Ranking 5 shapes of H₅⁴⁺

Shape I: Sites 1–5 are fixed at (0,1,1), (0,2,0), (1,0,1), (2,1,1) and (3,2,1), in units of 3.5/√2.
Shape II: Sites 1–5 are fixed at (0,0,0), (0,1,1), (0,2,0), (1,0,1) and (2,1,1), in units of 3.5/√2.
Shape III: Sites 1–5 are fixed in the xy plane at (0,2), (1,1), (2,0), (3,1) and (4,2), with x in units of 1.75 and y in units of 1.75√3.
Shape IV: Sites 1–5 are fixed at (0,2,0), (1,1,1), (2,0,0), (2,2,0) and (2,2,2), in units of 3.5/√3.
Shape V: Sites 1–5 are fixed at (0,0,1), (1,0,0), (1,1,1), (2,1,2) and (3,2,2), in units of 3.5/√2.
Each site holds a proton. An electron in ℝ³ has H = −½Δ − Σ Zᵢ/rᵢ in atomic units, Zᵢ being the 5 charges and rᵢ its distances to them. How do I, II, III, IV and V rank by the ground energy E, and by E + U with the nuclear repulsion U?

Bounds are rounded outwards (lower ones down, upper ones up). Differences and the percentage come from the printed bounds.

First, each one's point group, its repulsion, and the upper bound from an atomic orbital exp(−Zᵢrᵢ) on the best site:
I (C₁): U = 4/3.5 + 1/√24.5 + 2/√36.75 + 1/7 + 2/√61.25 is in [2.07320, 2.07321]. Site 4 feels the potential 2/3.5 + 1/4.95 + 1/6.06 ≈ 0.938, and gives E ≤ −1.43.
II (C₁): U = 5/3.5 + 2/√24.5 + 3/√36.75 is in [2.32750, 2.32751]. Site 2 feels the potential 3/3.5 + 1/4.95 ≈ 1.06, and gives E ≤ −1.55.
III (C₂v): U = 5/3.5 + 2/√36.75 + 3/7 is in [2.18705, 2.18706]. Site 2 feels the potential 3/3.5 + 1/6.06 ≈ 1.02, and gives E ≤ −1.51.
IV (C₃v): U = 4/3.5 + 3/√(49/3) + 3/√(98/3) is in [2.41005, 2.41006]. Site 2 feels the potential 4/3.5 ≈ 1.14, and gives E ≤ −1.63.
V (C₁): U = 5/3.5 + 3/√36.75 + 1/√73.5 + 1/√85.75 is in [2.14807, 2.14808]. Site 3 feels the potential 3/3.5 + 1/6.06 ≈ 1.02, and gives E ≤ −1.51.

By Lieb's monotonicity theorem, E can't fall if none of the 10 distances shrinks.
E(II) ≤ E(I): sending II's sites 1–5 to I's 3, 1, 2, 4, 5 stretches R₁₃ from 4.95 to 6.06, R₁₅ from 6.06 to 7, R₂₄ from 3.5 to 4.95, R₂₅ from 4.95 to 7.83 and R₃₅ from 6.06 to 7.83.
E(II) ≤ E(III): sending II's sites 1–5 to III's 3, 2, 1, 4, 5 stretches R₁₃ from 4.95 to 7, R₁₅ from 6.06 to 7, R₂₅ from 4.95 to 6.06 and R₃₅ from 6.06 to 7.

Write E = −k²/2. Relative to −½Δ + k²/2, each k/rᵢ has the eigenvalue 1/n on the nth shell of Sturmians (hydrogen orbitals with exponent k) about its site. Raising these to 1/(N+1) past shell N can only strengthen the attraction, and dropping them only weaken it, so finite matrices enclose E (Birman–Schwinger). The table has these enclosures, and how many of the 10 pairs they order.
N | I | II | III | IV | V | by E | by E+U | time
2 | [−2.73, −0.83] | [−2.74, −0.93] | [−2.74, −0.90] | [−2.74, −0.96] | [−2.74, −0.89] | 0 | 0 | 60 ms
4 | [−1.74, −1.22] | [−1.80, −1.42] | [−1.79, −1.32] | [−1.83, −1.51] | [−1.78, −1.29] | 0 | 0 | 0.1 s
6 | [−1.57, −1.41] | [−1.691, −1.610] | [−1.65, −1.53] | [−1.741, −1.686] | [−1.63, −1.47] | 4 | 2 | 0.3 s
9 | [−1.523, −1.484] | [−1.668, −1.644] | [−1.619, −1.588] | [−1.723, −1.704] | [−1.586, −1.550] | 10 | 7 | 3.6 s

N = 9 leaves open I/III, I/V, III/V in E + U. The ground state is invariant under its point group, and the same shells give a floor ρ under the second invariant level. So an invariant Gaussian trial function with variance σ² has Temple's E ≥ ⟨H⟩ − σ²/(ρ − ⟨H⟩).
I: 565 functions (9.0 s) give E ≤ ⟨H⟩ ≤ −1.507604 and σ² ≤ 2.61×10⁻⁵; with ρ = −1.44, E(I) ≥ −1.507604 − 2.61×10⁻⁵/0.067604 ≥ −1.50800.
III: 224 functions (4.8 s) give E ≤ ⟨H⟩ ≤ −1.606849 and σ² ≤ 3.13×10⁻⁵; with ρ = −1.37, E(III) ≥ −1.606849 − 3.13×10⁻⁵/0.236849 ≥ −1.60699.
V: 565 functions (9.0 s) give E ≤ ⟨H⟩ ≤ −1.572302 and σ² ≤ 2.21×10⁻⁵; with ρ = −1.44, E(V) ≥ −1.572302 − 2.21×10⁻⁵/0.132302 ≥ −1.57247.

With the best bounds above, the differences in E are II − IV in [0.036, 0.079], III − II in [0.037, 0.062], V − III in [0.03437, 0.03469] and I − V in [0.06430, 0.06487]. So IV < II < III < V < I. The widest enclosure is 12% of the least difference between IV and I, 0.196. The differences in E + U are V − I in [0.00999, 0.01058], III − V in [0.00428, 0.00462], II − III in [0.079, 0.104] and IV − II in [0.003, 0.047]. So I < V < III < II < IV.